Classical Heisenberg spins on the Shastry–Sutherland lattice, with J₁, J₂, J₄ and J₆

The infinite Shastry–Sutherland lattice has sites (1,−2), (−2,−1), (2,1), (−1,2), repeated with periods (6,0) and (0,6), with metric R² = x² + y². Each site has a classical unit vector S in three dimensions, and H = Σ J Sᵢ·Sⱼ, counting each pair once, with couplings labelled by symmetry class.

class | R² | example | pairs per site
1 | 8 | (4,−1) to (2,1) | 1/2
2 | 10 | (2,1) to (−1,2) | 2
4 | 32 | (1,−2) to (5,2) | 1/2
6 | 36 | (−4,1) to (2,1) | 2

Bound the ground-state energy per site, E₀, for (J₁, J₂, J₄, J₆) = (6, 5, 1, −2), (10, 2, −4, 3), (−6, 5, 2, 2) and (−5, 2, 1, 1).

Decimal bounds are rounded outwards (lower ones down, upper ones up). Gaps come from the printed bounds.

The Luttinger–Tisza method relaxes |S| = 1 on every site to ⟨|S|²⟩ = 1 on average. The energy is then a quadratic form in Fourier modes, so E₀ ≥ min λ(k), where λ is the lowest eigenvalue of Λ = ½ Σ J e^(ik·r), summed over the separations r from one sublattice to another. Here k·r = ux + vy, and the sublattices are those of (2,1), (1,−2), (−1,2) and (−2,−1). The nonzero upper entries are
Λ₁₁ = Λ₂₂ = Λ₃₃ = Λ₄₄ = J₆(cos 6u + cos 6v)
Λ₁₂ = Λ₃₄ = (1/2)J₂(e^(i(−u+3v)) + e^(i(−u−3v)))
Λ₁₃ = Λ₂₄ = (1/2)J₂(e^(i(3u+v)) + e^(i(−3u+v)))
Λ₁₄ = (1/2)J₁ e^(i(2u−2v)) + (1/2)J₄ e^(i(−4u+4v))
Λ₂₃ = (1/2)J₁ e^(i(−2u−2v)) + (1/2)J₄ e^(i(4u+4v))

Symmetric points of the zone, with some exact eigenvalues, are:
k₁ = (0°, 0°): (4J₆ − J₁ − J₄)/2 (×2), (J₁ − 4J₂ + J₄ + 4J₆)/2, (J₁ + 4J₂ + J₄ + 4J₆)/2
k₂ = (30°, 0°)
k₃ = (30°, 30°): (−J₁ − J₄ − 4J₆)/2 (×2), (J₁ + J₄ − 4J₆)/2 (×2)

For (6, 5, 1, −2), in terms of each class's mean C = ⟨Sᵢ·Sⱼ⟩, the energy per site is E = 3C₁ + 10C₂ + (1/2)C₄ − 4C₆ ≥ −35/2. A squared sum of the spins a, b, c, … of a cluster is never negative, and averaging it over the cluster's symmetry images constrains these means. Brackets give the classes of its pairs. Elaborate squares can do better than simple ones, but are listed only where they match the best bound from λ.
On the rhombus a (1,−2), b (4,−1), c (2,1), d (5,2) [bc in class 1; ab, ac, bd, cd in 2; ad in 4], ⟨|a + b + c + d|²⟩ = 4 + 2C₁ + 8C₂ + 2C₄, so L₁ = 2 + C₁ + 4C₂ + C₄ ≥ 0.
On the 5-site cluster a (1,−2), b (2,1), c (−1,2), d (5,2), e (1,4) [ce in 1; ab, bc, bd, be in 2; ac, de in a further class 3, with R² = 20; ad in 4; ae, cd in 6], ⟨|2b + c + d + 2e − 2a|²⟩ = 14 + 4C₁ + 8C₂ − 4C₄ − 6C₆, so L₂ = 7 + 2C₁ + 4C₂ − 2C₄ − 3C₆ ≥ 0. So E + 21/2 = 2L₁ + (1/2)L₂ + (1/2)(1 − C₄) + (5/2)(1 − C₆) ≥ 0.
In floating point, λ = −21/2, −5.5902, 1/2 at the symmetric points. The least found is −21/2, at k₁.
Collinear spins at azimuth k·r + φ on the site at r (one φ for each sublattice), with k = (0°, 0°), φ = (0°, 180°, 180°, 0°), all at polar angle 90° (as whenever none is given), have C = (1, −1, 1, 1) and E = −21/2. So E₀ = −21/2. Relative to the size of the upper bound, the gaps were 67% (bonds) and 0 (squares). The lower bound used only ⟨|S|²⟩ = 1, so it holds for every mode. The uniform mode has eigenvalue 19/2, so at magnetization M, E ≥ −21/2 + 20M², and a field h ≥ 40, which adds −hM, saturates the spins.

For (10, 2, −4, 3), E = 5C₁ + 4C₂ − 2C₄ + 6C₆ ≥ −17.
On (2,1), (−1,2), (1,4) [bc in 1; ab, ac in 2], L₃ = ⟨|a + b + c|²⟩ = 3 + 2C₁ + 4C₂ ≥ 0. So E + 14 = L₃ + 3(1 + C₁) + 2(1 − C₄) + 6(1 + C₆) ≥ 0.
Here λ = 3, −7.2801, −9 at the symmetric points. The least found is −9.8240, at k = (22.8°, 22.8°). A grid of N steps along each reciprocal period misses at most B(2π/N)²/8, where B sums bounds on Λ's second derivatives in those phases. With B = 10, the grids N = 8, 64, 8192 (refined only where needed, in interval arithmetic) have the least λ = −9.8197, −9.8197, −9.823998, and so prove E₀ ≥ −10.60, −9.8318, −9.8240. The eigenvector there would need |S|² = (0.04, 1.96, 1.96, 0.04) on the sublattices.
Coplanar spins with k = (23.6°, 29.2°), φ = (0°, 153.8°, 67.4°, −138.8°) have C = (−0.92209, −0.03241, −0.50767, −0.89009) and E ≤ −9.0652. Noncoplanar spins, optimized in the 36-site cell with periods (18,0), (0,18) (directions not listed), have C = (−0.9286, −0.0967, 0.7119, −0.4973) and E ≤ −9.4374. So −9.8240 ≤ E₀ ≤ −9.4374. The gaps were 80% (bonds), 48% (squares) and 4.1% (Luttinger–Tisza).

For (−6, 5, 2, 2), E = −3C₁ + 10C₂ + C₄ + 4C₆ ≥ −18.
On (1,−2), (2,1), (5,2) [ab, bc in 2; ac in 4], L₄ = ⟨|a + b + c|²⟩ = 3 + 4C₂ + 2C₄ ≥ 0.
On (1,−2), (2,1), (1,4) [ab, bc in 2; ac in 6], L₅ = ⟨|a + b + c|²⟩ = 3 + 4C₂ + 2C₆ ≥ 0. So E + 21/2 = (1/2)L₄ + 2L₅ + 3(1 − C₁) ≥ 0.
Here λ = −8, −6.4031, −6 at the symmetric points. The least found is −8.9651, at k = (15.2°, 15.2°). With B = 25/3, the grids N = 8, 64, 8192 have the least λ = −8.9643, −8.9643, −8.96509, and so prove E₀ ≥ −9.61, −8.9744, −8.9651. The eigenvector there would need |S|² = (0.92, 1.08, 1.08, 0.92) on the sublattices.
Coplanar spins with k = (15.2°, 15.2°), φ = (0°, 171.8°, −171.8°, 0°) have C = (0.85724, −0.64212, 0.12843, −0.02094) and E ≤ −8.9482. Noncoplanar spins, optimized in the 32-site cell with periods (12,12), (12,−12) (directions not listed), have C = (0.86094, −0.64932, 0.12698, 0) and E ≤ −8.9490. So −8.9651 ≤ E₀ ≤ −8.9490. The gaps were 101% (bonds), 17% (squares) and 0.18% (Luttinger–Tisza).

For (−5, 2, 1, 1), E = −(5/2)C₁ + 4C₂ + (1/2)C₄ + 2C₆ ≥ −9. Better, E + 6 = (1/4)L₄ + (3/4)L₅ + (5/2)(1 − C₁) + (1/2)(1 + C₆) ≥ 0.
Here λ = −4, −3.6056, −4 at the symmetric points. The least found is −4.8109, at k = (17.2°, 17.2°). With B = 37/9, the grids N = 8, 64, 8192 have the least λ = −4.7720, −4.8098, −4.8109, and so prove E₀ ≥ −5.09, −4.8148, −4.8110. The eigenvector there would need |S|² = (0.83, 1.17, 1.17, 0.83) on the sublattices.
Coplanar spins with k = (17.3°, 17.3°), φ = (0°, 162.1°, −162.1°, 0°) have C = (0.91742, −0.50421, 0.00256, −0.23853) and E ≤ −4.7861. So −4.8110 ≤ E₀ ≤ −4.7861. The gaps were 88% (bonds), 25% (squares) and 0.52% (Luttinger–Tisza).